The Jordan–Wigner solution of a cluster–Ising model on a pentagon

Each site has a spin ½ with Pauli matrices X, Y, Z, and a string is a product of these. Enclose the lowest eigenvalue E₀ of
  (a) H = −3X₁Z₂X₃ − 3X₂Z₃X₄ − 3X₃Z₄X₅ − 3X₁X₄Z₅ − 3Z₁X₂X₅ − 2Y₁Y₂ − 2Y₂Y₃ − 2Y₃Y₄ − 2Y₄Y₅ − 2Y₁Y₅
  (b) H = −2X₁Z₂X₃ − 2X₂Z₃X₄ − 2X₃Z₄X₅ − 2X₁X₄Z₅ − 2Z₁X₂X₅ + Y₁Y₂ + Y₂Y₃ + Y₃Y₄ + Y₄Y₅ + Y₁Y₅

Bounds, including intermediate ones, are rounded outwards (lower ones down, upper ones up). Percentages come from the rounded numbers as printed.

(a) Let aⱼ = Z₁⋯Zⱼ₋₁Xⱼ and bⱼ = Z₁⋯Zⱼ₋₁Yⱼ, which all anticommute and square to 1. The parity Π = Z₁Z₂Z₃Z₄Z₅ commutes with H. Then X₁Z₂X₃ = ia₃b₁, X₂Z₃X₄ = ia₄b₂, X₃Z₄X₅ = ia₅b₃, X₁X₄Z₅ = −ia₁b₄Π, Z₁X₂X₅ = −ia₂b₅Π, Y₁Y₂ = ia₁b₂, Y₂Y₃ = ia₂b₃, Y₃Y₄ = ia₃b₄, Y₄Y₅ = ia₄b₅, Y₁Y₅ = −ia₅b₁Π. So H = Σ Mⱼₖ iaⱼbₖ in each sector. Rotating the a's and the b's separately makes M diagonal, so the levels are Σ ±ε over its singular values ε. The level −Σε has Π = sign det M, and each change of a sign flips Π.

For Π = 1, M = [[0, −2, 0, 3, 0], [0, 0, −2, 0, 3], [−3, 0, 0, −2, 0], [0, −3, 0, 0, −2], [2, 0, −3, 0, 0]] and MMᵀ = [[13, 0, −6, 6, 0], [0, 13, 0, −6, 6], [−6, 0, 13, 0, −6], [6, −6, 0, 13, 0], [0, 6, −6, 0, 13]], with characteristic polynomial x⁵ − 65x⁴ + 1510x³ − 14950x² + 58025x − 44521 = (x − 1)(x² − 32x + 211)². Its roots x = ε² give
  ε² = 1, so ε = 1
  ε² = 16 − 3√5, so 3.048 < ε < 3.049, twice
  ε² = 16 + 3√5, so 4.765 < ε < 4.766, twice
As det M = −211, the lowest mode must be excited. The lowest level is at least −3.049 − 3.049 − 4.766 − 4.766 + 1 = −14.63 and at most −14.626.

For Π = −1, M = [[0, −2, 0, −3, 0], [0, 0, −2, 0, −3], [−3, 0, 0, −2, 0], [0, −3, 0, 0, −2], [−2, 0, −3, 0, 0]] and MMᵀ = [[13, 0, 6, 6, 0], [0, 13, 0, 6, 6], [6, 0, 13, 0, 6], [6, 6, 0, 13, 0], [0, 6, 6, 0, 13]], with characteristic polynomial x⁵ − 65x⁴ + 1510x³ − 14950x² + 58025x − 75625 = (x − 25)(x² − 20x + 55)². Its roots x = ε² give
  ε² = 25, so ε = 5
  ε² = 10 − 3√5, so 1.814 < ε < 1.815, twice
  ε² = 10 + 3√5, so 4.087 < ε < 4.088, twice
As det M = −275, no mode need be excited. The lowest level is at least −1.815 − 1.815 − 4.088 − 4.088 − 5 = −16.806 and at most −16.802.

So −16.806 ≤ E₀ ≤ −16.802, and the ground state has Π = −1. The term-by-term bound, −25, is 49% deeper than this lower bound.

(b) For Π = 1, M = [[0, 1, 0, 2, 0], [0, 0, 1, 0, 2], [−2, 0, 0, 1, 0], [0, −2, 0, 0, 1], [−1, 0, −2, 0, 0]] and MMᵀ = [[5, 0, 2, −2, 0], [0, 5, 0, 2, −2], [2, 0, 5, 0, 2], [−2, 2, 0, 5, 0], [0, −2, 2, 0, 5]], with characteristic polynomial x⁵ − 25x⁴ + 230x³ − 950x² + 1705x − 1089 = (x − 9)(x² − 8x + 11)². Its roots x = ε² give
  ε² = 9, so ε = 3
  ε² = 4 − √5, so 1.328 < ε < 1.329, twice
  ε² = 4 + √5, so 2.497 < ε < 2.498, twice
As det M = −33, the lowest mode must be excited. The lowest level is at least −1.329 − 2.498 − 2.498 − 3 + 1.328 = −7.997 and at most −7.993.

For Π = −1, M = [[0, 1, 0, −2, 0], [0, 0, 1, 0, −2], [−2, 0, 0, 1, 0], [0, −2, 0, 0, 1], [1, 0, −2, 0, 0]] and MMᵀ = [[5, 0, −2, −2, 0], [0, 5, 0, −2, −2], [−2, 0, 5, 0, −2], [−2, −2, 0, 5, 0], [0, −2, −2, 0, 5]], with characteristic polynomial x⁵ − 25x⁴ + 230x³ − 950x² + 1705x − 961 = (x − 1)(x² − 12x + 31)². Its roots x = ε² give
  ε² = 1, so ε = 1
  ε² = 6 − √5, so 1.94 < ε < 1.941, twice
  ε² = 6 + √5, so 2.869 < ε < 2.87, twice
As det M = −31, no mode need be excited. The lowest level is at least −1 − 1.941 − 1.941 − 2.87 − 2.87 = −10.622 and at most −10.618.

So −10.622 ≤ E₀ ≤ −10.618, and the ground state has Π = −1. The term-by-term bound, −15, is 41% deeper than this lower bound.